How much charge puts NaH¹¹⁺'s 4fφ level at −50/9?

An electron in ℝ³ has H = −½Δ − λ(11/r_A + 1/r_B) in atomic units, with A and B fixed 1.5 apart. 4fφ is the lowest level with axial angular momentum 3. We enclose the coupling λ at which its energy is −50/9.

Bounds are rounded outwards (lower ones down, upper ones up), and the denominator ⟨P·WP⟩ is rounded down. Gaps come from the printed bounds.

Put ξ = (r_A+r_B)/1.5, η = (r_B−r_A)/1.5 and ψ = (x+iy)³e^(−2.5ξ)P(ξ,η), with AB along z. Times 2r_Ar_B, the equation becomes LP = λWP, with W = 18ξ + 15η ≥ 3 and
LP = −(ξ²−1)(P_ξξ − 5P_ξ) − 8ξ(P_ξ − 2.5P) − (1−η²)(P_ηη − 6.25P) + 8ηP_η.
L is symmetric for the weight [(ξ²−1)(1−η²)]³e^(−5ξ), under which ξ and η are independent, with ⟨ξ⟩ = 726/365, ⟨ξ²⟩ = 7633/1825, ⟨η²⟩ = 1/9, ⟨η⁴⟩ = 1/33, ⟨η⁶⟩ = 5/429, ⟨η⁸⟩ = 7/1287, ⟨η¹⁰⟩ = 7/2431 and ⟨η¹²⟩ = 7/4199.

λ is the lowest eigenvalue of this problem, and Temple's bound needs a floor ρ under the second. The values of 1/λ are the eigenvalues of the attraction relative to −½Δ + 50/9. For one charge Z they are (3/10)Z times 1/4 (once), 1/5, 1/6, …, from hydrogen's levels at m = 3. By Weyl's inequality, the sum's second is at most A's second plus B's first. So 1/λ₂ ≤ (33/10)(1/5) + (3/10)(1/4), and ρ = 200/147 will do. Adding the two top ones already gives λ ≥ 10/9.

L acts as
L(1) = 6.25 + 20ξ − 6.25η²,
L(η) = 14.25η + 20ξη − 6.25η³,
L(η²) = −2 + 24.25η² + 20ξη² − 6.25η⁴,
L(η³) = −6η + 36.25η³ + 20ξη³ − 6.25η⁵,
L(η⁴) = −12η² + 50.25η⁴ + 20ξη⁴ − 6.25η⁶,
so P = 4 + 9η + 11η² + 8η³ + 3η⁴ has LP = 3 + 80ξ + 80.25η + 180ξη + 205.75η² + 220ξη² + 233.75η³ + 160ξη³ + 82η⁴ + 60ξη⁴ − 50η⁵ − 18.75η⁶ and WP = 72ξ + 60η + 162ξη + 135η² + 198ξη² + 165η³ + 144ξη³ + 120η⁴ + 54ξη⁴ + 45η⁵.
Then ⟨P·LP⟩/⟨P·WP⟩ ≈ 2174.72/1897.90, the mean, is between 1.1458 and 1.1459, so λ ≤ 1.1459. The residual f = LP − 1.15WP is
3 − 2.8ξ + 11.25η − 6.3ξη + 50.5η² − 7.7ξη² + 44η³ − 5.6ξη³ − 56η⁴ − 2.1ξη⁴ − 101.75η⁵ − 18.75η⁶.
Averaged over η, f² is about 76.98 − 76.89ξ + 22.10ξ², and its exact coefficients give ⟨f²⟩ ≤ 16.5. The variance is at most ⟨f²/W⟩/⟨P·WP⟩, and W ≥ 3 puts that under 16.5/(3×1897.90) ≤ 0.00290. Temple's bound, mean − variance/(ρ − mean), is λ ≥ 1.1458 − 0.00290/(200/147 − 1.1459) ≥ 1.132.

Goerisch's device recovers what W ≥ 3 wastes: for any polynomial w, ⟨f²/W⟩ ≤ 2⟨fw⟩ − ⟨Ww²⟩ + ⟨(f−Ww)²⟩/3. From 5.50 at w = 0, the best w of degrees (0,1) in ξ and η gives 4.71 (λ ≥ 1.1342), (1,2) gives 3.61 (λ ≥ 1.1369), (1,4) gives 0.730 (λ ≥ 1.1440), (2,6) gives 0.396 (λ ≥ 1.1448) and (4,8) gives 0.384 (λ ≥ 1.1448).

At w = 0, dropping any term but the 4 from 4 + 9η + 11η² + 8η³ + 3η⁴ leaves only λ ≤ 1.24 without 9η, only λ ≤ 1.19 without 11η², [0.72, 1.16] without 8η³ and [1.106, 1.147] without 3η⁴.

Lehmann's method maximizes Temple's bound over all P of given degrees in ξ and η, still with ρ = 200/147. The small w has the same degrees as P, and the large w, which the gap refers to, one more in ξ and two more in η. Each row raises whichever degree turns out to help more.
degrees | λ ≥ (small w) | λ ≥ (large w) | λ ≤ | gap/λ | time
(0,0) | none | 0.830 | 1.267 | 38% | 2 ms
(0,1) | 0.859 | 1.116 | 1.174 | 5.1% | 3 ms
(0,2) | 1.099 | 1.138 | 1.151 | 1.1% | 5 ms
(0,3) | 1.1343 | 1.1437 | 1.1462 | 0.22% | 6 ms
(0,4) | 1.14150 | 1.14507 | 1.14572 | 0.057% | 9 ms
(1,4) | 1.14483 | 1.14535 | 1.14557 | 0.019% | 30 ms
(1,5) | 1.145345 | 1.145502 | 1.145541 | 0.0034% | 40 ms
(2,5) | 1.145472 | 1.145522 | 1.145537 | 0.0013% | 90 ms
(2,6) | 1.1455204 | 1.1455324 | 1.1455353 | 0.00025% | 0.1 s

By scaling, charges 11 and 1 at the distance 1.5λ have the energy (−50/9)/λ². By the virial theorem, distance times energy falls as they part, so NaH¹¹⁺ at 1.5 has 4fφ above (−50/9)/1.145532 ≥ −4.850.